Onsager's lower bound for Kr¹⁹⁺

Kr¹⁹⁺ (chlorine-like krypton) has 17 electrons and a fixed nucleus, with H = Σᵢ(−½∇ᵢ² − 36/rᵢ) + W (continuum, nonrelativistic, atomic units), where W sums 1/rᵢⱼ over 136 pairs. Bound its lowest energy E by replacing W with a one-electron potential.

Bounds are rounded outwards (lower ones down, upper ones up). Gaps and percentages come from the printed numbers.

The Hartree–Fock determinant [Ne] 3s² 3p⁵ ²P° gives E ≤ −2548.5. Its repulsion, 497.3, is a spherical Hartree energy of 567.8 less X = 70.5 for exchange and self-interaction. Dropping W leaves hydrogenic shells with 2, 8 and 7 electrons, so E ≥ −36²(2/2 + 8/8 + 7/18) = −3096.0.

Smear each electron into a unit cloud ∝ exp(−|x − xᵢ|²/s²). By Newton's theorem two clouds repel by at most 1/rᵢⱼ, and the 17 clouds minus any screening charge σ have positive Coulomb energy, a square that we drop. If σ is a sum of Gaussians with charges q and radii a,

W ≥ Σᵢu(rᵢ) − D,  u(r) = Σq erf(r/√(a² + s²))/r − 1/(√(2π)s),  D = ΣΣqq′/√(π(a² + a′²)).

The electrons are now independent, so E is at least the sum of the 17 lowest levels of −½∇² − 36/r + u, less D. One Gaussian, with q = 14.7, a = 0.18 and s = 0.077, makes u = 14.7 erf(r/√0.038329)/r − 1/(0.077√(2π)) and D = 14.7²/(0.18√(2π)) ≤ 478.94. Sturm counts bound the levels from below, per electron: 1s² −570.10, 2s² −100.57, 2p⁶ −96.33, 3s² −38.77, 3p⁵ −36.72, so E ≥ −2180.46 − 478.94 ≥ −2659.4.

Mean radii run from 0.042 to 0.48, so let each electron take, at each r, the allowed s that makes u largest. Each row refits the parameters (the first four rows start from the later ones), and its gap is measured from −2548.5.

Gaussians in σ | total charge | allowed widths | E ≥ | gap | gap/X | seconds
1 | 14.7 | 0.077 | −2659.4 | 110.9 | 1.57 | 0.4
3 | 17.1 | 0.071 | −2646.9 | 98.4 | 1.40 | 0.3
3 | 17.09 | 0.052, 0.15 | −2623.5 | 75.0 | 1.06 | 0.4
3 | 17.1 | 0.039, 0.073, 0.17 | −2617.0 | 68.5 | 0.972 | 0.4
1 | 14.2 | all | −2633.6 | 85.1 | 1.21 | 0.2
2 | 16.5 | all | −2613.2 | 64.7 | 0.918 | 0.3
3 | 16.9 | all | −2611.1 | 62.6 | 0.888 | 0.9

Of the first row's gap, more Gaussians alone remove 11%, free widths alone 23%, and both 44%.

With the single width 0.071, (q, a) = (1.2, 0.076), (7.1, 0.13), (8.8, 0.39) gives D ≤ 506.80 and, per electron, the lower bounds 1s² −564.18, 2s² −99.67, 2p⁶ −94.75, 3s² −36.27, 3p⁵ −34.26, so E ≥ −2140.04 − 506.80 ≥ −2646.9.

The last row's (q, a) = (1.9, 0.044), (6.6, 0.13), (8.4, 0.4) gives D ≤ 533.37 (the unrounded sum of self-energies near 32.7, 134, 70.4 and cross terms near 103, 44.8, 149). At a few radii, with one term for each Gaussian and the smeared electron's self-energy last, adding the terms as rounded:

r | best s | u(r) | screened charge 36 − ru
0.02 | 0.029 | 39 + 55 + 24 − 14 = 104 | 33.9
0.05 | 0.037 | 29.7 + 52.7 + 23.5 − 10.8 = 95.1 | 31.2
0.1 | 0.054 | 18.2 + 45.2 + 23.0 − 7.4 = 79.0 | 28.1
0.2 | 0.091 | 9.5 + 30.5 + 21.4 − 4.4 = 57.0 | 24.6
0.5 | 0.21 | 3.80 + 13.14 + 14.83 − 1.90 = 29.87 | 21.1
1 | 0.46 | 1.90 + 6.58 + 8.23 − 0.87 = 15.84 | 20.2

Its lowest levels, beside those of the bare nucleus:

subshell | electrons | −36²/2n² | level ≥ | running sum
1s | 2 | −648 | −550.63 | −1101.26
2s | 2 | −162 | −98.03 | −1297.32
2p | 6 | −162 | −92.43 | −1851.90
3s | 2 | −72.0 | −33.70 | −1919.30
3p | 5 | −72.0 | −31.68 | −2077.70

So E ≥ −2077.70 − 533.37 ≥ −2611.1, and the gap of 62.6 is 2.5% of the upper bound's size and 13% of the repulsion. Deleting each Gaussian in turn, without refitting, costs 30, 142 and 72.

Evaluating each step in the determinant splits the gap (uncertified):

source | first row | last row
smearing | 53.7 | 28.4
square: clouds about their spherical mean | 43.3 | 33.4
square: that mean minus σ | 11.7 | 0.1
the rest: orbital relaxation, mesh and rounding | 2.2 | 0.7

The hole energy, u minus the potential of σ, stands in for exchange. Per electron:

orbital | ⟨r⟩ | s there | exchange | hole energy | ratio
1s | 0.042 | 0.034 | −12.3 | −18.4 | 1.5
2s | 0.19 | 0.087 | −4.41 | −7.75 | 1.8
2p | 0.16 | 0.075 | −4.30 | −8.74 | 2.0
3s | 0.48 | 0.21 | −1.75 | −3.39 | 1.9
3p | 0.46 | 0.20 | −1.58 | −3.54 | 2.2

Summed over the determinant's electrons, hole energies overshoot exchange by 12, 33 and 13 in shells n = 1, 2 and 3. The gap is 2.0 times the 3p orbital's binding energy, 30.6.